Delsarte–Yudin bounds for 250 particles on the sphere S⁷ with the Yukawa repulsion exp(−1.5r)/r

N = 250 classical particles lie on the unit sphere in ℝ⁸, and r is the chord between two. The energy E sums exp(−1.5r)/r over all 31125 pairs, and E₀ is its minimum.

Bounds are rounded outwards (lower ones down, upper ones up). Gaps come from the printed bounds, and shares of the gap are rounded so that they add up.

Write exp(−1.5r)/r as f(t), with t = x·y = 1 − r²/2. The zonal polynomials of S⁷ are P₁ = t, P₂ = (8t² − 1)/7, P₃ = (10t³ − 3t)/7, P₄ = (40t⁴ − 20t² + 1)/21, P₅ = (56t⁵ − 40t³ + 5t)/21, P₆ = (896t⁶ − 840t⁴ + 180t² − 5)/231, … By the addition theorem, each structure factor S_k = 1 + (1/125) Σ_pairs P_k(t) is a sum of squares. For h = Σ c_k P_k,
E = 31250 c₀ − 125 h(1) + Σ_pairs (f − h) + 125 Σ_(k≥1) c_k S_k,
so E₀ ≥ 31250 c₀ − 125 h(1) if h ≤ f and c₁, c₂, … ≥ 0.

Where should h touch f? The uniform moments are ⟨t^j⟩ = 0, 1/8, 0, 3/80, 0, 1/64, 0, 1/128, … If S₁ to S_m vanished, a particle's 249 partners would have Σ t^j = 250⟨t^j⟩ − 1 = −1, 121/4, −1, 67/8, −1, 93/32, −1, 61/64, … up to j = m. Rule m, the Gauss or Radau quadrature for these sums, puts w partners at each root t of a polynomial. As f's derivatives are nonnegative, its Hermite interpolant there is an h ≤ f. Each has c_k ≥ 0, and proves E₀ ≥ 125 Σ w f. The last column is the rule's own 1 + Σ w P_(m+1)(t), which no real configuration can make negative. All entries are calculated from the unrounded t and w.
m | polynomial | t (w) | f(t) | lower bound | S_(m+1)
1 | 249t + 1 | −0.004 (249) | 0.08423 | 2621 | −35
2 | (t + 1)(992t − 117) | −1 (27.16), 0.118 (221.84) | 0.02489, 0.1027 | 2931 | −37
3 | 964t² + 28t − 117 | −0.363 (120.75), 0.334 (128.25) | 0.05088, 0.1535 | 3228 | −8.9
4 | (t + 1)(1170t² − 178t − 117) | −1 (5.23), −0.249 (143.89), 0.401 (99.88) | 0.02489, 0.05909, 0.1770 | 3289.2 | −8.9
5 | 1030t³ + 140t² − 281t − 14 | −0.572 (44.86), −0.049 (139.21), 0.485 (64.93) | 0.03948, 0.07861, 0.2149 | 3333.14 | −1.9
6 | (t + 1)(712t³ − 10t² − 178t + 1) | −1 (1.08), −0.496 (59.47), 0.006 (131.26), 0.504 (57.18) | 0.02489, 0.04318, 0.08551, 0.2255 | 3339.47 | −0.27
7 | 376t⁴ + 336t³ − 104t² − 84t + 1 | −0.929 (1.86), −0.482 (60.99), 0.012 (129.63), 0.506 (56.53) | 0.02674, 0.04391, 0.08634, 0.2264 | 3339.82 | 4.5
At m = 8, the rule has a root outside (−1, 1). Rule 7 has S₉ = 1.1, S₁₀ = −0.88, S₁₁ = 0.67, S₁₂ = 1.8, S₁₃ = 1.1.

For an explicit h of degree 5, round the nodes to −0.6, −0.6, 0, 0, 0.5, 0.5 (doubled where h is tangent). Calculated unrounded and shown to 6 decimals, f's divided differences are
order 0: 0.038202, 0.038202, 0.084763, 0.084763, 0.22313, 0.22313
order 1: 0.043972, 0.077601, 0.132287, 0.276734, 0.557825
order 2: 0.056049, 0.091142, 0.288895, 0.562183
order 3: 0.058488, 0.179775, 0.546576
order 4: 0.110261, 0.333455
order 5: 0.202904
h = 0.038202 + 0.043972(t + 0.6) + 0.056049(t + 0.6)² + 0.058488(t + 0.6)²t + 0.110261(t + 0.6)²t² + 0.202904(t + 0.6)²t²(t − 0.5)
= 0.084763 + 0.132287t + 0.129406t² + 0.142104t³ + 0.252294t⁴ + 0.202904t⁵
= 0.1104 + 0.200281 P₁ + 0.223609 P₂ + 0.200925 P₃ + 0.132454 P₄ + 0.076089 P₅.
Here f − h = (t + 0.6)²t²(t − 0.5)² f⁽⁶⁾(ξ)/720 ≥ 0, h(1) = 0.943758 and E₀ ≥ 3332.0.

Rule 7 violates S₁₀ ≥ 0. Linear programs go further, with h ≤ f proved in interval arithmetic.
degree | k > 7 held at S_k ≈ 0 | nearest shells t (w) with w ≥ 0.01, uncertified | lower bound | next S_k ≤ −0.002 (k ≤ 24) | seconds
10 | 10 | −0.459 (56.5), 0.015 (128.25), 0.506 (56.33) | 3339.88 | S₁₁ = −0.35 | 0.04
11 | 10, 11 | −0.324 (20.07), 0.019 (125.01), 0.507 (56.14) | 3339.92 | – | 0.04

The best of 63 numerical descents has, numerically, 38 kinds of site, with t from −1 to 0.714. Its verified energy gives 3339.92 ≤ E₀ ≤ 3341.27. Random positions average 3510.7, so the correlation energy (the amount that the upper bound saves) is 169.4. Relative to the correlation energy, the gap is 425% at degree 1, 242% at 2, 67% at 3, 31% at 4, 4.8% at 5, 1.1% at 6, 0.86% at 7, 0.82% at 10 and 0.80% at 11.

Of the remaining gap of 1.35, Σ (f − h) supplies 49.3% (all shares are uncertified, and from unrounded values). Here the trial's pairs are assigned to the relaxed optimum's nearest shell in t:
r | partners, relaxed | partners, trial | share of gap
0.993 | 56.1 | 57.75 | 44.2%
1.401 | 125 | 127.36 | 4.4%
1.627 | 20.1 | 10.38 | 0.1%
1.743 | 46.6 | 52.22 | 0.2%
1.991 | 1.14 | 1.28 | 0.4%
The S_k supply 50.7%. Forbidding P_k at degree 11 adds the last column to the relative gap. A 0 means zero within the solvers' tolerance.
k | c_k | relaxed S_k | trial S_k | share of gap | loss
1 | 0.203 | 0 | 1.5×10⁻⁶ | under 0.1% | 1100%
2 | 0.235 | 0 | 0.00019 | 0.4% | 366%
3 | 0.219 | 0 | 0.00081 | 1.7% | 193%
4 | 0.170 | 0 | 0.0025 | 4.0% | 57%
5 | 0.107 | 0 | 0.0046 | 4.6% | 24%
6 | 0.0493 | 0 | 0.050 | 23.0% | 2.9%
7 | 0.0128 | 0 | 0.10 | 12.4% | 0.15%
8 | 0 | 4.6 | 4.6 | 0% | 0
9 | 0 | 0.49 | 0.24 | 0% | 0
10 | 0.00237 | 0 | 0.11 | 2.5% | 0.064%
11 | 0.00163 | 0 | 0.14 | 2.1% | 0.027%

No slack term can exceed the gap, so a ground state has every r ≥ 0.28 (by interval bounds on the last f − h; the trial's least is 0.756) and S₁ ≤ 1.35/(125c₁) ≤ 0.054, or |Σx| ≤ 3.7.